A particle in a floor plan of 14 rectangles

· A · B · C
D E F G H I
J K L M N ·

The columns are 4, 3, 3, 3, 2 and 3 wide, and the rows, from the top, 1, 4 and 1 high. Bound the lowest eigenvalue λ of the continuum −∇² in the lettered region, with ψ = 0 on its walls. Where is the coarse lower bound's slack?

Bounds are rounded outwards (lower ones down, upper ones up). Gaps come from the printed bounds.

Enlarging the region lowers λ, so the enclosing 18×6 box gives λ ≥ π²(1/324 + 1/36) ≥ 0.3046. Rounding it into a disc of the same area 96 also lowers it (Faber–Krahn), so λ ≥ 2.4048²π/96 ≥ 0.1892. Along a wall-to-wall chord of length ℓ, the kinetic energy is at least π²/ℓ² per unit probability. Summed over the axis-parallel chords through a point, 1/ℓ² is 1/324 + 1/36 = 5/162 in E and G; 1/225 + 1/36 = 29/900 in K and M; 1/324 + 1/25 = 349/8100 in D, F, H and I; 1/225 + 1/25 = 2/45 in J, L and N; 1/36 + 1/9 = 5/36 in A and B; 1/25 + 1/9 = 34/225 in C. So λ ≥ 5π²/162 ≥ 0.3046.

The inscribed 15×5 rectangle DEFGHJKLMN gives λ ≤ 2π²/45 ≤ 0.4387. A better trial state mixes the normalized ground states of four rectangles, each extended by zero: u₁ on DEFGHJKLMN (15×5, level 0.4387), u₂ on DEFGHI (18×4, level 0.6474), u₃ on AEK (3×6, level 1.371) and u₄ on BGM (3×6, level 1.371). Where they overlap, (∫uᵢuⱼ, ∫∇uᵢ·∇uⱼ) is (0.884, 0.376) for u₁u₂; (0.490, 0.156) for u₁u₃; (0.358, 0.115) for u₁u₄; (0.395, 0.121) for u₂u₃; (0.437, 0.134) for u₂u₄. These are rounded to the safe side, and ψ = 50u₁ + 3u₂ + 3u₃ + 2u₄ has ∫ψ² ≥ 3018.154 and ∫|∇ψ|² ≤ 1306.7856, so λ ≤ 0.4330.

Hersch's method gives each shared edge its own number p, and adds p∫ψ² over that edge to the energy on one side and −p∫ψ² on the other, which changes nothing in total. Each rectangle then separates into intervals with these Robin coefficients at their ends (∞ at walls), and λ is at least the lowest rectangle's level. The table gives each interval's two coefficients and its ground state, with rounded constants and coordinates measured within the rectangle, and adds up the exact levels, each rounded down.

rectangle | x ends: ground state | y ends: ground state | level ≥
A | (∞, ∞): sin(πx/3) | (−1.22, ∞): sinh(0.831(1−y)) | 1.096 − 0.690 = 0.406
B | (∞, ∞): sin(πx/3) | (−1.22, ∞): sinh(0.831(1−y)) | 1.096 − 0.690 = 0.406
C | (∞, ∞): sin(πx/3) | (−1.22, ∞): sinh(0.831(1−y)) | 1.096 − 0.690 = 0.406
D | (∞, −0.28): sinh(0.152x) | (0.89, ∞): sin(0.631(4−y)) | −0.024 + 0.398 = 0.374
E | (0.28, 0.03): cos(0.290x − 0.77) | (0.87, 1.22): sin(0.542(4−y) + 0.42) | 0.084 + 0.293 = 0.377
F | (−0.03, −0.04): cosh(0.154x − 0.20) | (0.89, ∞): sin(0.631(4−y)) | −0.024 + 0.398 = 0.374
G | (0.04, 0.27): cos(0.293x − 0.14) | (0.86, 1.22): sin(0.541(4−y) + 0.42) | 0.085 + 0.292 = 0.377
H | (−0.27, 0.39): sinh(0.205(2−x) + 0.58) | (1.06, ∞): sin(0.648(4−y)) | −0.042 + 0.420 = 0.378
I | (−0.39, ∞): sinh(0.242(3−x)) | (∞, 1.22): sin(0.661y) | −0.059 + 0.437 = 0.378
J | (∞, −0.14): sin(0.275x) | (∞, −0.89): sin(0.568y) | 0.075 + 0.322 = 0.397
K | (0.14, −0.11): sinh(0.0724x + 0.57) | (∞, −0.87): sin(0.616y) | −0.006 + 0.380 = 0.374
L | (0.11, 0.12): cos(0.269x − 0.39) | (∞, −0.89): sin(0.568y) | 0.072 + 0.322 = 0.394
M | (−0.12, 0.05): cosh(0.177(3−x) + 0.29) | (∞, −0.86): sin(0.639y) | −0.032 + 0.408 = 0.376
N | (−0.05, ∞): sin(0.752(2−x)) | (∞, −1.06): sinh(0.427y) | 0.565 − 0.183 = 0.382

Hence λ ≥ 0.374, set by D, F and K. Subdividing tightens this. Each row below uses the optimal p on its grid for the lower bound, and Rayleigh–Ritz with piecewise biquadratic functions for the upper one. Graded parts grow as 1:3:5:… from both ends.

parts per side | numbers p | functions | lower | upper | gap/upper | time
1 | 17 | 35 | 0.377 | 0.402 | 6.2% | 6 ms
2 equal | 90 | 181 | 0.381 | 0.398 | 4.3% | 20 ms
4 equal | 404 | 809 | 0.3879 | 0.3959 | 2.0% | 40 ms
8 equal | 1704 | 3409 | 0.3915 | 0.3952 | 0.94% | 0.1 s
8 graded | 1704 | 3409 | 0.3932 | 0.3949 | 0.43% | 0.1 s
16 graded | 6992 | 13985 | 0.39426 | 0.39474 | 0.12% | 0.8 s

The certificate's 0.374 closes 77% of the gap between the chords' 0.3046 and the upper bound 0.39474.

With undivided rectangles, the best p makes all 14 levels equal, and their Lagrange multipliers act as probabilities. On the best trial state the 14 inequalities have a total slack of 0.39474 − 0.377 ≈ 0.018. The shares, uncertified, are:

rectangle | multiplier | trial probability | slack
F | 29.1% | 30.2% | 7.5%
E | 25.4% | 27.0% | 35.7%
G | 26.3% | 24.7% | 32.7%
D | 6.6% | 7.3% | 2.6%
H | 6.4% | 5.2% | 8.2%
L | 1.4% | 1.4% | 0.2%
K | 0.9% | 1.1% | 0.1%
M | 0.9% | 1.0% | 0.4%
I | 1.4% | 0.9% | 4.9%
A | 0.5% | 0.3% | 3.4%
B | 0.5% | 0.3% | 3.2%
N | 0.2% | 0.2% | 0.7%
the other two together | 0.4% | 0.4% | 0.4%